Beyond T2 with three-electron density matrices: hydrogen peroxide (HOOH), (6e, 6o)

The model geometry is C2, with these bond lengths in Å: O1–O2 1.42; O1–H1, O2–H2 0.97. Angle: H1–O1–O2 101°. Dihedral: H1–O1–O2–H2 −117°. H is the Coulomb Hamiltonian of 6 electrons in the 6 natural orbitals of a ¹A CASSCF/cc-pVDZ solution, with 6 inner orbitals (3 a, 3 b) kept full. This finite model is defined by its integrals in double precision, and its lower bounds say nothing about the continuum.

Orbitals (C2 labels; main atomic weights):
1 (b): σ(O–H); O 2p 64%, H 1s 29%
2 (a): σ(O–H); O 2p 67%, H 1s 29%
3 (a): σ(O1–O2); O 2p 97%
4 (b): σ*(O1–O2); O 2p 86%, O 2s 11%
5 (a): σ*(O–H); H 1s 57%, O 2p 23%, non-valence 11%
6 (b): σ*(O–H); H 1s 63%, O 2p 22%

The determinant Φ with occupations |222000⟩ lies at −150.7832 hartree. E is H's lowest singlet eigenvalue, in millihartree (mEh) from there, and −E will be called the correlation energy. How much of the gap that the two-electron conditions leave do the four three-electron conditions close, and which of them matter?

Energy bounds are rounded outwards (lower ones down, upper ones up). The gaps and percentages that follow come from the printed numbers.

⟨H⟩ is linear in the one- and two-electron density matrices (the moments), so its minimum under conditions that every state obeys is a lower bound, here certified in interval arithmetic. The minimizing moments are called the optimum. With annihilators a, occupations n = a†a and their total N, ⟨B†B⟩ ≥ 0 for any linear combination B of monomials aa (D), a†a† (Q) or a†a (G). For aaa (T1) or a†aa (T2), the three-electron terms cancel in ⟨B†B + BB†⟩ ≥ 0. The moments are spin-invariant, and obey the sum rules ⟨X(N − 6)⟩ = ⟨XS_z⟩ = 0 for X = 1 or a†a.

Full CI (92 ¹A functions) gives a state Ψ with the leading weights |222000⟩ 0.948, |220200⟩ 0.025, |112011⟩ 0.0091, |121110⟩ 0.0036, |211101⟩ 0.0036, |202020⟩ 0.0027. Ψ proves E ≤ −101.9557 and is numerically exact, so a lower bound's gap to that is its own slack. With two-electron moments alone:
conditions | E ≥ | gap | gap over −E | seconds
DQG | −106.74 | 4.7843 | 4.7% | 0.08
DQG+T1 | −103.205 | 1.2493 | 1.2% | 0.1
DQG+T1+T2 | −102.184 | 0.2283 | 0.22% | 0.6

T1 and T2 each ask only that a sum of two squares be positive. With three-electron moments as further unknowns, each square can be held positive alone: ⟨B†B⟩ ≥ 0 for B of type aaa (D3) and a†a†a† (Q3), which add up to T1, and a†aa (E3) and a†a†a (F3), which add up to T2. The sum rules, now also with X = a†a†aa, tie the 20 electron triples to the 15 pairs. The unknowns grow from 201 to 1,571, and the new conditions are matrices of these sizes, by spatial symmetry.
operators | a | b
D3, Q3, spin 1/2 | 35 | 35
D3, Q3, spin 3/2 | 10 | 10
E3, F3, spin 1/2 | 108 | 108
E3, F3, spin 3/2 | 45 | 45

Each line below adds some of them to DQG+T1+T2. An eigenvalue is the least value of a condition's mean square over B with coefficients of norm 1, and the last column has those below −10⁻⁵ of the conditions left out, at the optimum found. That optimum is uncertified. Its three-electron moments do not enter ⟨H⟩ and need not be unique, so one violated inequality can sometimes be mended at no cost, even where the whole condition cannot.
added | E ≥ | gap over −E | share of the DQG+T1+T2 gap closed | seconds | eigenvalues
D3 and Q3 | −102.184 | 0.22% | 0% | 3.8 | E3 −0.0019, F3 −0.0020
E3 | −101.9612 | 0.0054% | 98% | 4.9 | Q3 −0.00009, F3 −0.00012
F3 | −101.9595 | 0.0037% | 98% | 4.8 | D3 −0.00044, E3 −0.00061
E3 and F3 | −101.9573 | 0.0016% | 99.3% | 5.6 | –
all four | −101.9572 | 0.0015% | 99.3% | 6.1 | –

With D3 and Q3, the optimum violates F3, for example on orbitals 1 [σ(O–H)], 3 [σ(O1–O2)] and 4 [σ*(O1–O2)]. Take B₁ = a†₁↑a†₄↑a₃↓ and B₂ = a†₁↑a†₃↑a₄↓.
rounded mean of | Ψ | optimum
B₁†B₁ = (1−n₁↑)n₃↓(1−n₄↑) = n₃↓ − n₁↑n₃↓ − n₃↓n₄↑ + n₁↑n₃↓n₄↑ | 0.00894 | 0.00897
B₂†B₂ = (1−n₁↑)(1−n₃↑)n₄↓ | 0.00037 | 0.00027
B₁†B₂ = −(1−n₁↑)a†₃↑a†₃↓a₄↓a₄↑ | 0.00174 | 0.00169
In the last column the cross term's size exceeds the Cauchy–Schwarz limit √(0.00897×0.00027) = 0.00156. For B = B₁ − 5B₂, ⟨B†B⟩ = 0.00897 + 25×0.00027 − 10×0.00169 = −0.00118, against 0.00079 in Ψ. T2 lets this pass, because the optimum's ⟨BB†⟩ is about 22, which makes up for it. Imposing this 2×2 block alone gains next to nothing.

With F3, the optimum violates E3, for example on orbitals 1, 2 [σ(O–H)], 3 [σ(O1–O2)], 4 [σ*(O1–O2)] and 5, 6 [σ*(O–H)]. Take B₁ = a†₄↓a₂↑a₁↓, B₂ = a†₄↓a₂↓a₁↑, B₃ = a†₄↓a₆↓a₅↑ and B₄ = a†₃↓a₅↓a₅↑.
rounded mean of | Ψ | optimum
B₁†B₁ = n₁↓n₂↑(1−n₄↓) = n₁↓n₂↑ − n₁↓n₂↑n₄↓ | 0.954530 | 0.954502
B₂†B₂ = n₁↑n₂↓(1−n₄↓) | 0.954513 | 0.954485
B₃†B₃ = (1−n₄↓)n₅↑n₆↓ | 0.004737 | 0.004700
B₄†B₄ = (1−n₃↓)n₅↑n₅↓ | 0.000263 | 0.000258
B₁†B₂ = (1−n₄↓)a†₁↓a†₂↑a₂↓a₁↑ | −0.004570 | −0.004561
B₁†B₃ = (1−n₄↓)a†₁↓a†₂↑a₆↓a₅↑ | 0.049145 | 0.049069
B₁†B₄ = a†₁↓a†₂↑a₄↓a†₃↓a₅↓a₅↑ = −a†₁↓a†₂↑a†₃↓a₅↓a₅↑a₄↓ | −0.000071 | −0.000064
B₂†B₃ = (1−n₄↓)a†₁↑a†₂↓a₆↓a₅↑ | −0.044710 | −0.044615
B₂†B₄ = a†₁↑a†₂↓a₄↓a†₃↓a₅↓a₅↑ = −a†₁↑a†₂↓a†₃↓a₅↓a₅↑a₄↓ | −0.000121 | −0.000211
B₃†B₄ = −n₅↑a†₃↓a†₆↓a₅↓a₄↓ | −0.000002 | 0.000211
For B = B₁ − B₂ − 20B₃ + 14B₄, the last column gives ⟨B†B⟩ = 0.954502 + 0.954485 + 400×0.004700 + 196×0.000258 + 2×0.004561 − 40×0.049069 − 28×0.000064 − 40×0.044615 + 28×0.000211 − 560×0.000211 = −0.012727, against 0.112851 in Ψ. T2 lets this pass, because the optimum's ⟨BB†⟩ is about 198, which makes up for it. Imposing this 4×4 block alone gains next to nothing.

The optima can be compared with Ψ. In this selection, n with no arrow counts both spins, and S is an orbital's spin.
rounded mean of | Ψ | all four | DQG+T1+T2 | DQG
n₁ | 1.977 | 1.977 | 1.977 | 1.975
n₂ | 1.976 | 1.976 | 1.975 | 1.974
n₃ | 1.941 | 1.941 | 1.941 | 1.938
n₄ | 0.059 | 0.059 | 0.059 | 0.062
n₅ | 0.024 | 0.024 | 0.024 | 0.026
n₆ | 0.023 | 0.023 | 0.023 | 0.026
a†₄↑a†₄↓a₃↓a₃↑ | −0.157 | −0.157 | −0.156 | −0.161
a†₅↑a†₅↓a₂↓a₂↑ | −0.053 | −0.053 | −0.053 | −0.055
a†₆↑a†₆↓a₂↓a₂↑ | −0.048 | −0.048 | −0.048 | −0.047
S₁·S₂ | −0.007 | −0.007 | −0.007 | −0.007
S₃·S₄ | −0.004 | −0.004 | −0.004 | −0.004

So −101.9572 ≤ E ≤ −101.9557. The three-electron conditions divide the gap by about 0.2283/0.0015 = 152, for 10 times the run time.